Casimir bounds for V₉Cr₇ as a 16-site fragment of the honeycomb lattice

Sites 1, 5, 8, 9, 11, 13, 14 are Cr³⁺ (s = 3/2); sites 2, 3, 4, 6, 7, 10, 12, 15, 16 are V⁴⁺ (s = 1/2). H = Σ J Sᵢ·Sⱼ over 18 bonds (model values, cm⁻¹):
J = 200 on 2–3, 3–6, 4–7, 7–10, 12–16, 15–16
J = 10 on 1–2, 2–5, 4–5, 6–9, 9–12, 10–11, 10–14, 11–15, 12–13
J = 6 on 5–8, 8–9, 8–11
Bound E₀, the lowest of its 8,388,608 energies, by splitting H into solvable pieces.

Bounds are rounded outwards (lower ones down, upper ones up). Gaps, the slack and its shares come from the printed numbers.

If H is a sum of pieces, E₀ is at least the sum of their lowest eigenvalues. S(A) sums the spins on the sites A, so S(A)² = Σ s(s+1) + 2Σ Sᵢ·Sⱼ. Two such spins of sizes a and b, coupled to c (written a ⊗ b → c), have S(A)·S(B) = [c(c+1) − a(a+1) − b(b+1)]/2. Images are under the 3 symmetries generated by (1 13 14)(2 12 10)(3 16 7)(4 6 15)(5 9 11).

Minimizing each bond, E₀ ≥ −9×10×(1/2)×(3/2 + 1) − 6×200×(1/2)×(1/2 + 1) − 3×6×(3/2)×(3/2 + 1) = −1080. That would need S₈·S(5,9,11) = −3×3.75 = −11.25, below its minimum −8.25.

A star is a site with some of its neighbours. A linear program shares the couplings among stars:
  10 S₂·S(1,3,5) ≥ −10×(1/2)×(7/2 + 1) = −22.5; likewise S₁₀·S(7,11,14) and S₁₂·S(9,13,16)
  6 S₈·S(5,9,11) ≥ −6×(3/2)×(9/2 + 1) = −49.5
  190 S₃·S(2,6) ≥ −190×(1/2)×(1 + 1) = −190; likewise S₇·S(4,10) and S₁₆·S(12,15)
  10 S₄·S(5,7) ≥ −10×(1/2)×(2 + 1) = −15; likewise S₆·S(3,9) and S₁₅·S(11,16)
Pairs in several pieces get their full J: 190 + 10 = 200 on 2–3, 3–6 (and pairs equivalent by symmetry). So E₀ ≥ −3×22.5 − 49.5 − 3×190 − 3×15 = −732.

Any state's mean energy bounds E₀ from above. A collinear state with 2, 4, 6, 8, 10, 12, 15 down satisfies every bond and gives −6×50 − 3×13.5 − 9×7.5 = −408. In a coupled state Sᵢ acts as gᵢS(A) (projection theorem), with g = 1 at first. Joining A to B adds the energy K times the product S(A)·S(B), where K = Σ J gᵢgⱼ over the bonds between them:
  Align S(2,6) to 1: g = 1/2.
  Align S(4,10) to 1: g = 1/2.
  Align S(5,9,11) to 9/2: g = 1/3.
  Align S(12,15) to 1: g = 1/2.
  S(2,6) with S₃, 1 ⊗ 1/2 → 1/2: product (0.75 − 2 − 0.75)/2 = −1, K = 2×200×(1/2) = 200, energy −200; g scales by (2 − 1)/0.75 = 4/3 and −1/3.
  S(5,9,11) with S₈, 9/2 ⊗ 3/2 → 3: product (12 − 24.75 − 3.75)/2 = −8.25, K = 3×6×(1/3) = 6, energy −49.5; g scales by (24.75 − 8.25)/12 = 11/8 and −3/8.
  S₁ with S(5,8,9,11), 3/2 ⊗ 3 → 9/2: product (24.75 − 3.75 − 12)/2 = 4.5, K = 0, energy 0; g scales by (3.75 + 4.5)/24.75 = 1/3 and 2/3.
  S(4,10) with S₇, 1 ⊗ 1/2 → 1/2: product (0.75 − 2 − 0.75)/2 = −1, K = 2×200×(1/2) = 200, energy −200; g scales by (2 − 1)/0.75 = 4/3 and −1/3.
  S(12,15) with S₁₆, 1 ⊗ 1/2 → 1/2: product (0.75 − 2 − 0.75)/2 = −1, K = 2×200×(1/2) = 200, energy −200; g scales by (2 − 1)/0.75 = 4/3 and −1/3.
  S(1,5,8,9,11) with S(2,3,6), 9/2 ⊗ 1/2 → 4: product (20 − 24.75 − 0.75)/2 = −2.75, K = 10×(1/3)×(2/3) + 2×10×(11/36)×(2/3) = 170/27, energy −935/54; g scales by (24.75 − 2.75)/20 = 11/10 and −1/10.
  S(1,2,3,5,6,8,9,11) with S₁₃, 4 ⊗ 3/2 → 11/2: product (35.75 − 20 − 3.75)/2 = 6, K = 0, energy 0; g scales by (20 + 6)/35.75 = 8/11 and 3/11.
  S(1,2,3,5,6,8,9,11,13) with S(12,15,16), 11/2 ⊗ 1/2 → 5: product (30 − 35.75 − 0.75)/2 = −3.25, K = 2×10×(11/45)×(2/3) + 10×(3/11)×(2/3) = 1508/297, energy −4901/297; g scales by (35.75 − 3.25)/30 = 13/12 and −1/12.
  S(1,2,3,5,6,8,9,11,12,13,15,16) with S₁₄, 5 ⊗ 3/2 → 13/2: product (48.75 − 30 − 3.75)/2 = 7.5, K = 0, energy 0; g scales by (30 + 7.5)/48.75 = 10/13 and 3/13.
  S(1,2,3,5,6,8,9,11…16) with S(4,7,10), 13/2 ⊗ 1/2 → 6: product (42 − 48.75 − 0.75)/2 = −3.75, K = 2×10×(11/54)×(2/3) + 10×(3/13)×(2/3) = 4480/1053, energy −5600/351.
So E₀ ≤ −3×200 − 49.5 − 935/54 − 4901/297 − 5600/351 < −699.27, with S = 6.

method | certified E₀ | relative gap to −705.39
18 bonds | ≥ −1080.00 | 53%
+ 34 stars | ≥ −732.00 | 3.8%
+ mixtures of S(A)², S(B)², S(A)·S(B) on pairs, ≤ 6 connected sites, stars or bicliques (0.9 s) | ≥ −732.00 | 3.8%
SDP, ⟨O†O⟩ ≥ 0 for O linear in the spins (40 moments, <0.1 s) | ≥ −1118.44 | 59%
SDP, O quadratic (2112 moments, 13 s) | ≥ −705.91 | 0.074%
collinear | ≤ −408.00 | 42%
coupled | ≤ −699.27 | 0.87%
matrix-product state (80 multiplets kept, S = 6, 2 s) | ≤ −705.39 | 0

Uncertified ⟨Sᵢ·Sⱼ⟩, averaged over images, in the matrix-product state (coupled state in brackets): −0.68 (−0.59) on 1–2, −0.48 (−0.50) on 2–3, −0.65 (−0.53) on 2–5, −0.52 (−0.50) on 3–6, −0.62 (−0.53) on 4–5, −2.72 (−2.75) on 5–8. The last split's slack, −705.39 + 732 = 26.61, divides among its pieces by how far their means in that state (from unrounded correlations) exceed their minima:
piece | mean | minimum | share with images
10 S₂·S(1,3,5) | −18.13 | −22.5 | 49%
10 S₄·S(5,7) | −11.43 | −15 | 40%
190 S₃·S(2,6) | −189.25 | −190 | 8%
6 S₈·S(5,9,11) | −48.99 | −49.5 | 2%
Rounding makes the shares total 99%.